Bounds on the spread of a π₄ hole in acenaphthene

Acenaphthene, C₁₂H₁₀, has the SMILES c1cc2CCc3cccc(c1)c23, whose order numbers its heavy atoms. Its heavy atoms are held planar, with these (x, y, z) in Å and their images under x → −x and y → −y: C1 (0, 2.43, −1.32), C2 (0, 2.40, 0.10), C3 (0, 1.18, 0.74), C4 (0, 0.78, 2.21), C9 (0, −1.28, −2.09), C10 (0, 0, −1.46), C12 (0, 0, −0.05), H on C4 (0.88, 1.18, 2.73). The other hydrogens lie on the outer bisectors, with C–H = 1.09 Å. π means odd in x. Ĥ is the Coulomb Hamiltonian of 8 of its 14 valence π electrons (74 electrons in all are frozen) in 8 orbitals: π₄² π₅² π₆² π₇² of Hartree–Fock (RHF) in 6-31G, and the lowest 4 of the 7 virtual π combinations closest to the STO-3G space. Its rounded integrals define a finite-basis problem, not the continuum one. Energies are in eV, with totals counted from E(RHF) = −460.092 Eh. The Fock levels are π₄ −11.75 (18% each on C1 and C8), π₅ −10.06, π₆ −8.57 (22% on C12), π₇ −7.39 (18% each on C11 and C9), π₈ 4.75 (18% each on C3 and C6), π₉ 5.92 (22% on C10), π₁₀ 7.81 and π₁₁ 10.18. Percentages are uncertified weights of orbitals on atoms and, below, of vectors in excitations i → a of the RHF determinant (only the largest are listed).

ψ is the lowest of 900 ¹A₁ states (in C₂v). An electron is suddenly removed from π₄. Bound the probability F(t) that the ion is left less than t above ψ, from k Lanczos steps on the normalized hole state. Their diagonal and off-diagonal elements a_k and b_k are fixed by its first 2k energy moments (ψ comes from an untimed, verified diagonalization). Bounds are rounded outwards. Widths are taken from the printed bounds; other table entries, intermediate steps and diagnostics use unrounded values.

The π₄ spin orbital has occupation 0.9854, and its hole spreads over 1176 ²A₂ states with mean a₁ = 12.014, against Koopmans' 11.75. The variance, b₁² = 2.492², is 30% π₆ π₇ → π₉, 17% π₆² → π₈ and 11% π₅ π₇ → π₁₀. By Cantelli, F(8) ≤ 2.492²/(2.492² + 4.014²) ≈ 0.279 and F(20) ≥ 7.986²/(2.492² + 7.986²) ≈ 0.911.

With a₂ = 19.034 and b₂ = 4.836, the orthonormal polynomials at t = 14 are p₁ = 1.986/2.492 = 0.7970 and p₂ = (−5.034×0.7970 − 2.492)/4.836 = −1.3449. So a line at 14 can hold at most 1/(1 + 0.7970² + 1.3449²) ≈ 0.291. It does so when the Lanczos matrix is extended to 3×3 with the diagonal element 14 − 4.836×0.7970/(−1.3449) ≈ 16.9, which gives the rounded weights 0.6793 at 10.7, 0.2904 at 14 and 0.0303 at 23.2. By the Chebyshev–Markov–Stieltjes inequalities, its weight below t, without and with that line, encloses the true one: F(14) is in [0.679, 0.970]. No gap is needed.

The chain goes on with (a, b) = (28.5, 7.5), (31.6, 12.5), …, and 32 steps take 17 ms. The table bounds F(t), and its last row the most that any cell of a fine partition of the energy axis can hold:
t | k = 1 | k = 2 | k = 4 | k = 8 | k = 16 | k = 32
8 | [0, 0.279] | [0, 0.074] | [0, 0.005] | [0, 0.001] | [0, 0.001] | [0, 0.001]
10 | [0, 0.606] | [0, 0.379] | [0, 0.073] | [0, 0.015] | [0, 0.001] | [0, 0.001]
11 | [0, 0.859] | [0, 0.840] | [0, 0.826] | [0, 0.818] | [0, 0.724] | [0, 0.001]
12 | [0, 1] | [0.156, 0.952] | [0.663, 0.882] | [0.778, 0.862] | [0.829, 0.847] | [0.834, 0.835]
13 | [0.135, 1] | [0.501, 0.962] | [0.789, 0.891] | [0.821, 0.870] | [0.836, 0.857] | [0.853, 0.854]
14 | [0.388, 1] | [0.679, 0.970] | [0.821, 0.903] | [0.833, 0.885] | [0.845, 0.863] | [0.853, 0.854]
16 | [0.718, 1] | [0.814, 0.986] | [0.843, 0.956] | [0.846, 0.947] | [0.853, 0.925] | [0.875, 0.883]
20 | [0.911, 1] | [0.911, 1] | [0.948, 0.999] | [0.956, 0.998] | [0.964, 0.995] | [0.970, 0.990]
any one line | ≤ 1 | ≤ 0.94 | ≤ 0.87 | ≤ 0.85 | ≤ 0.84 | ≤ 0.84

Diagonalization (uncertified) finds the main lines 0.83 at 11.02 (78% π₄ hole), 0.028 at 16.28 (24% π₆ π₇ → π₉), 0.023 at 16.36 (20% π₄ π₇ → π₈) and 0.039 at 17.63 (35% π₅² → π₈). By k = 32, at least 16% of the π₄ hole is provably outside its strongest line.

For each hole, the same bounds on F at a window's two ends bound the weight in it:
hole | occupation | a₁ | b₁ | k | heaviest Ritz line | window | weight in it
π₄ | 0.985 | 12.01 | 2.49 | 32 | 0.835 at 11.02 | 9 to 13 | [0.852, 0.854]
π₅ | 0.978 | 10.45 | 2.13 | 32 | 0.939 at 9.96 | 8 to 12 | [0.939, 0.940]
π₆ | 0.970 | 9.12 | 2.32 | 32 | 0.959 at 8.67 | 7 to 11 | [0.959, 0.960]
π₇ | 0.960 | 8.05 | 2.55 | 32 | 0.960 at 7.55 | 6 to 10 | [0.960, 0.961]